A waveguide of width 3 with four bulges

x | 0 | 6 | 10 | 13 | 16 | 19 | 20 | 24 | 27 | 28 | 34 | 40
ceiling | 3 | 5 | 5 | 4 | 6 | 5 | 3 | 6 | 4 | 1 | 4 | 3
floor | 0 | 0 | 0 | 0 | 0 | 0 | 0 | 0 | 0 | 0 | 0 | 0

Two hard walls run straight between these heights, and level beyond them. Bound the eigenvalues λₙ of −∇² below the continuum.

Bounds are rounded outwards (lower ones down, upper ones up), and all levels with the potential V are rounded down. Gaps and percentages come from the printed numbers.

The continuum's edge is π²/9 = 1.096623. A cross-section of width w costs at least V = π²/w², so the lowest level of −f″ + Vf is a lower bound. Trial states f(x) times the local transverse ground state instead see W = V + (π²(a² + ab + b²)/3 + (a − b)²/4)/w², where a and b are the floor's and ceiling's slopes. So every level of −f″ + Wf is an upper bound (Born–Huang).

x | w | a, b | Ww²
0 to 6 | 3 to 5 | 0, 1/3 | 28π²/27 + 1/36 = 10.26
6 to 10 | 5 | 0, 0 | π² = 9.870
10 to 13 | 5 to 4 | 0, −1/3 | 28π²/27 + 1/36 = 10.26
13 to 16 | 4 to 6 | 0, 2/3 | 31π²/27 + 1/9 = 11.44
16 to 19 | 6 to 5 | 0, −1/3 | 28π²/27 + 1/36 = 10.26
19 to 20 | 5 to 3 | 0, −2 | 7π²/3 + 1 = 24.03
20 to 24 | 3 to 6 | 0, 3/4 | 19π²/16 + 9/64 = 11.86
24 to 27 | 6 to 4 | 0, −2/3 | 31π²/27 + 1/9 = 11.44
27 to 28 | 4 to 1 | 0, −3 | 4π² + 9/4 = 41.73
28 to 34 | 1 to 4 | 0, 1/2 | 13π²/12 + 1/16 = 10.75
34 to 40 | 4 to 3 | 0, −1/6 | 109π²/108 + 1/144 = 9.968

At the energy edge − κ², the solution that decays on the left starts with f′/f = κ. By Sturm, a level lies lower exactly if f has a node or ends with f′/f < −κ. In unit steps, integrate with each step's least V at κ = 0.85, and with its largest W at κ = 0.77. The integration carries unrounded values.

to x | w there | least V | f′/f | largest W | f′/f
1 | 10/3 | 0.888 | 0.747 | 1.140 | 0.792
2 | 11/3 | 0.734 | 0.641 | 0.924 | 0.685
3 | 4 | 0.617 | 0.543 | 0.763 | 0.566
4 | 13/3 | 0.526 | 0.453 | 0.641 | 0.453
5 | 14/3 | 0.453 | 0.368 | 0.547 | 0.342
6 | 5 | 0.395 | 0.284 | 0.471 | 0.230
7 | 5 | 0.395 | 0.238 | 0.395 | 0.094
8 | 5 | 0.395 | 0.209 | 0.395 | −0.017
9 | 5 | 0.395 | 0.190 | 0.395 | −0.133
10 | 5 | 0.395 | 0.177 | 0.395 | −0.285
11 | 14/3 | 0.395 | 0.168 | 0.471 | −0.446
12 | 13/3 | 0.453 | 0.211 | 0.547 | −0.721
13 | 4 | 0.526 | 0.296 | 0.641 | −1.895
14 | 14/3 | 0.453 | 0.289 | 0.715 | node
15 | 16/3 | 0.347 | 0.203 | 0.525 | –
16 | 6 | 0.274 | 0.082 | 0.402 | –
17 | 17/3 | 0.274 | −0.020 | 0.320 | –
18 | 16/3 | 0.307 | −0.090 | 0.361 | –
19 | 5 | 0.347 | −0.129 | 0.411 | –
20 | 3 | 0.395 | −0.124 | 2.670 | –
21 | 15/4 | 0.702 | 0.194 | 1.318 | –
22 | 9/2 | 0.487 | 0.255 | 0.843 | –
23 | 21/4 | 0.358 | 0.190 | 0.586 | –
24 | 6 | 0.274 | 0.073 | 0.430 | –
25 | 16/3 | 0.274 | −0.029 | 0.402 | –
26 | 14/3 | 0.347 | −0.058 | 0.525 | –
27 | 4 | 0.453 | 0.020 | 0.715 | –
28 | 1 | 0.617 | 0.241 | 41.728 | –
29 | 3/2 | 4.386 | 1.947 | 10.755 | –
30 | 2 | 2.467 | 1.471 | 4.780 | –
31 | 5/2 | 1.579 | 1.134 | 2.689 | –
32 | 3 | 1.097 | 0.896 | 1.721 | –
33 | 7/2 | 0.806 | 0.714 | 1.195 | –
34 | 4 | 0.617 | 0.565 | 0.878 | –
35 | 23/6 | 0.617 | 0.518 | 0.678 | –
36 | 11/3 | 0.672 | 0.536 | 0.741 | –
37 | 7/2 | 0.734 | 0.580 | 0.814 | –
38 | 10/3 | 0.806 | 0.635 | 0.897 | –
39 | 19/6 | 0.888 | 0.697 | 0.994 | –
40 | 3 | 0.984 | 0.763 | 1.108 | –

The first ends above −0.85 with no node, so no level is below 0.3741. The second has a node, so λ₁ ≤ 0.5038. These and finer steps give these levels, where with V only the first is a bound:

step | levels with V | with W
1 | 0.3889, 0.4525, 0.4823, 0.6224, 0.7410, 0.7959, 0.8786, 0.9954, 1.0746 | 0.4911, 0.5654, 0.7001, 0.7373, 0.9193, 0.9470
1/4 | 0.4209, 0.4777, 0.5090, 0.6554, 0.7940, 0.8300, 0.9320, 1.0433, 1.096326 | 0.4738, 0.5267, 0.6250, 0.7061, 0.8761, 0.9019, 1.0665
1/32 | 0.4302, 0.4837, 0.5211, 0.6648, 0.8104, 0.8410, 0.9499, 1.0594 | 0.4682, 0.5181, 0.6078, 0.6976, 0.8647, 0.8888, 1.0501

Cutting off a lead 1.5 widths down with a Robin wall of coefficient κ leaves a tail that costs at least its threshold minus κ². So λₙ is at least the smaller of that and the cut region's n-th level, which finite elements bound by Lehmann–Goerisch. The same functions, with tails that decay at the rate κ, give upper bounds. Binding is the edge minus the upper bound.

n | κ | lower | upper | binding/edge | gap/binding
1 | 0.7983 | 0.459078 | 0.459084 | 58.1% | 0.00094%
2 | 0.7686 | 0.505628 | 0.505634 | 53.9% | 0.0010%
3 | 0.7217 | 0.575623 | 0.575627 | 47.5% | 0.00077%
4 | 0.6395 | 0.687510 | 0.687513 | 37.3% | 0.00073%
5 | 0.4882 | 0.858213 | 0.858215 | 21.7% | 0.00084%
6 | 0.4847 | 0.861550 | 0.861564 | 21.4% | 0.0060%
7 | 0.3044 | 1.00385 | 1.00390 | 8.46% | 0.054%

Neumann cuts at x = 0 and 40 leave level 8 at or above 1.099, so exactly seven levels lie below the edge. Of the binding energies of the first seven, in steps of 1/32, V gives 105%, 104%, 110%, 106%, 120%, 109% and 158%, and W gives 99%, 98%, 94%, 98%, 97%, 88% and 50%. The stepped V also has one spurious level.